Lehmann's bounds on two ¹Σ⁺ levels of Be₂H⁷⁺ (line, R = 0.5 bohr)

Two electrons move in the continuum around fixed nuclei: Be(1), Be(2) and H lie on a line in that order, with spacing R, where R = 0.5. In atomic units Ĥ = h₁ + h₂ + 1/r₁₂, with h = −∇²/2 − 4/r_Be(1) − 4/r_Be(2) − 1/r_H. Energies omit the nuclear repulsion, 4/0.5 + 16/0.5 + 4/1 = 44. The point group is C∞v, of whose rotations about the z axis only multiples of 45° are used to sort the states. In the sector ¹Σ⁺ (totally symmetric), the levels are E₀ ≤ E₁ ≤ …, with each multiplet counted once. Enclose the lowest few together.

Energy bounds are rounded outwards (lower ones and ρ down, upper ones up), and certified gaps are rounded up. The height above E₀ and its percentage come from the printed bounds.

The states of h below −1.96 are counted by the eigenvalues above 1 of its Birman–Schwinger kernel. Expanding that in 1950 Sturmians, with a bound on the rest, shows that eigenvalue number 31 is at most 0.95, so there are only 30: 10×σ + 6×π + 3×δ + φ. Gaussian orbitals |i⟩ approximate those, and 3×σ + 2×π more allow for correlation. Bounds on their residuals prove h ≥ Σ eᵢ|i⟩⟨i| − 1.96(1 − P), where P projects on all 37. These are the main ones used below, with their radius about the centre of charge, their mean inverse distance from each kind of centre (which shows where they sit) and their e:

orbital | √⟨r²⟩ | ⟨1/r_Be(1)⟩ | ⟨1/r_Be(2)⟩ | ⟨1/r_H⟩ | e
1σ | 0.390 | 3.21 | 3.61 | 1.49 | −19.089
2σ | 0.553 | 3.07 | 2.77 | 1.71 | −12.330
3σ | 1.04 | 1.19 | 1.53 | 1.37 | −6.937
4σ | 1.2 | 1.30 | 1.15 | 1.38 | −5.273
5σ | 1.3 | 1.08 | 1.04 | 0.85 | −4.732
6σ | 2.1 | 0.64 | 0.76 | 0.68 | −3.461

Without repulsion a configuration has its bare energy, the sum of its e. A state with an electron outside P is only known to lie above −19.089 − 1.96 = −21.049, a ceiling on every bound from these orbitals. Bazley's projection restores part of the repulsion: by Cauchy–Schwarz, 1/r₁₂ is at least the operator that is (Q r₁₂ Q)⁻¹ on a set Q of configurations and 0 elsewhere, so that replacement lowers every level.

Alone in Q, a configuration is lifted by 1/⟨r₁₂⟩, which is less than its true ⟨1/r₁₂⟩, while the others stay at their bare energies. The lowest few are:

sector | configuration | bare | ⟨r₁₂⟩ | bare + 1/⟨r₁₂⟩ | ⟨1/r₁₂⟩
¹Σ⁺ | (1σ)² | −19.089 − 19.089 = −38.178 | 0.4977 | −36.17 | 2.65
¹Σ⁺ | 1σ 2σ | −19.089 − 12.330 = −31.419 | 0.4972 | −29.41 | 2.75
¹Σ⁺ | 1σ 3σ | −19.089 − 6.937 = −26.026 | 1.024 | −25.05 | 1.38
¹Σ⁺ | (2σ)² | −12.330 − 12.330 = −24.660 | 0.6964 | −23.22 | 2.05
¹Σ⁺ | 1σ 4σ | −19.089 − 5.273 = −24.362 | 1.154 | −23.50 | 1.16
¹Σ⁺ | 1σ 5σ | −19.089 − 4.732 = −23.821 | 1.279 | −23.04 | 1.03
¹Σ⁺ | 1σ 6σ | −19.089 − 3.461 = −22.550 | 1.979 | −22.04 | 0.701

That projection supplies a ρ ≤ Eₙ. Take the lowest n Ritz functions ψ of K correlated Gaussians, with upper bounds λ and residuals r = (Ĥ − λ)ψ. If their matrix of (Ĥ − x)(Ĥ − ρ) has k negative eigenvalues, then at least k levels lie between x and ρ, so Eₙ₋ₖ > x. That is Lehmann's bound. Even with half its kinetic energy, h is certified to stay above −28. So with T the electrons' kinetic energy and any s > 0, Ĥ + c ≥ (T + s)/2 for c = 56 + s/2. Dividing the product by Ĥ + c gives a weighted bound, in which (ρ + c)μ takes the place of ‖r‖² when x is near λ, for a certified μ ≥ 2⟨r|(T + s)⁻¹|r⟩. For comparison, "one by one" estimates the gap from applying that to single functions from the top down, each taking as its ρ the better of the result for the level above and Bazley's bound on it.

¹Σ⁺ has 13·14/2 (σ⊗σ) + 8·9/2 (π⊗π) + 3·4/2 (δ⊗δ) + 1·2/2 (φ⊗φ) = 134 configurations. With Q made from the lowest orbitals:

orbitals | size of Q | E₀ ≥ | E₁ ≥ | E₂ ≥
1 | 1 | −36.169 | −31.419 | −26.026
2 | 3 | −36.099 | −29.408 | −26.026
4 | 4 | −36.082 | −29.408 | −26.026
5 | 7 | −36.024 | −29.402 | −24.987
7 | 16 | −36.011 | −29.315 | −24.973
13 | 22 | −36.004 | −29.308 | −24.972
17 | 52 | −35.985 | −29.282 | −24.927
30 | 83 | −35.976 | −29.278 | −24.914
33 | 101 | −35.959 | −29.183 | −24.906
37 | 134 | −35.803 | −29.038 | −24.792

Take n = 2, ρ = −24.792, s = 10 and c = 61. In brackets is each Ritz value's gap to its weighted lower bound, with both rounded outwards:

K | λ₀ | λ₁ | seconds
8 | −35.389 (1.734) | −28.509 (4.684) | 0.5
16 | −35.577 (0.460) | −28.713 (1.822) | 0.9
32 | −35.623 (0.097) | −28.797 (0.412) | 2.3
64 | −35.632 (0.016) | −28.815 (0.066) | 5.5
128 | −35.6340 (0.0016) | −28.8182 (0.0062) | 15
256 | −35.63415 (0.00014) | −28.81845 (0.00058) | 54

At K = 256, the certified gaps compare with the estimates from the matrix's diagonal alone:

level | ‖r‖²/(ρ − λ) | unweighted gap | μ(ρ + c)/(ρ − λ) | weighted gap | one by one
E₀ | 3.14/10.84215 ≈ 0.29 | 0.29 | 3.85×10⁻⁵·36.208/10.84215 ≈ 0.00013 | 0.00014 | 0.00018
E₁ | 2.70/4.02645 ≈ 0.67 | 0.68 | 6.36×10⁻⁵·36.208/4.02645 ≈ 0.00057 | 0.00058 | 0.00057

level | leading configurations (uncertified) | best enclosure | height above E₀
E₀ | (1σ)² 99% | [−35.63429, −35.63415] | —
E₁ | 1σ 2σ 98% | [−28.81903, −28.81845] | [6.81512, 6.81584] (±0.0053%)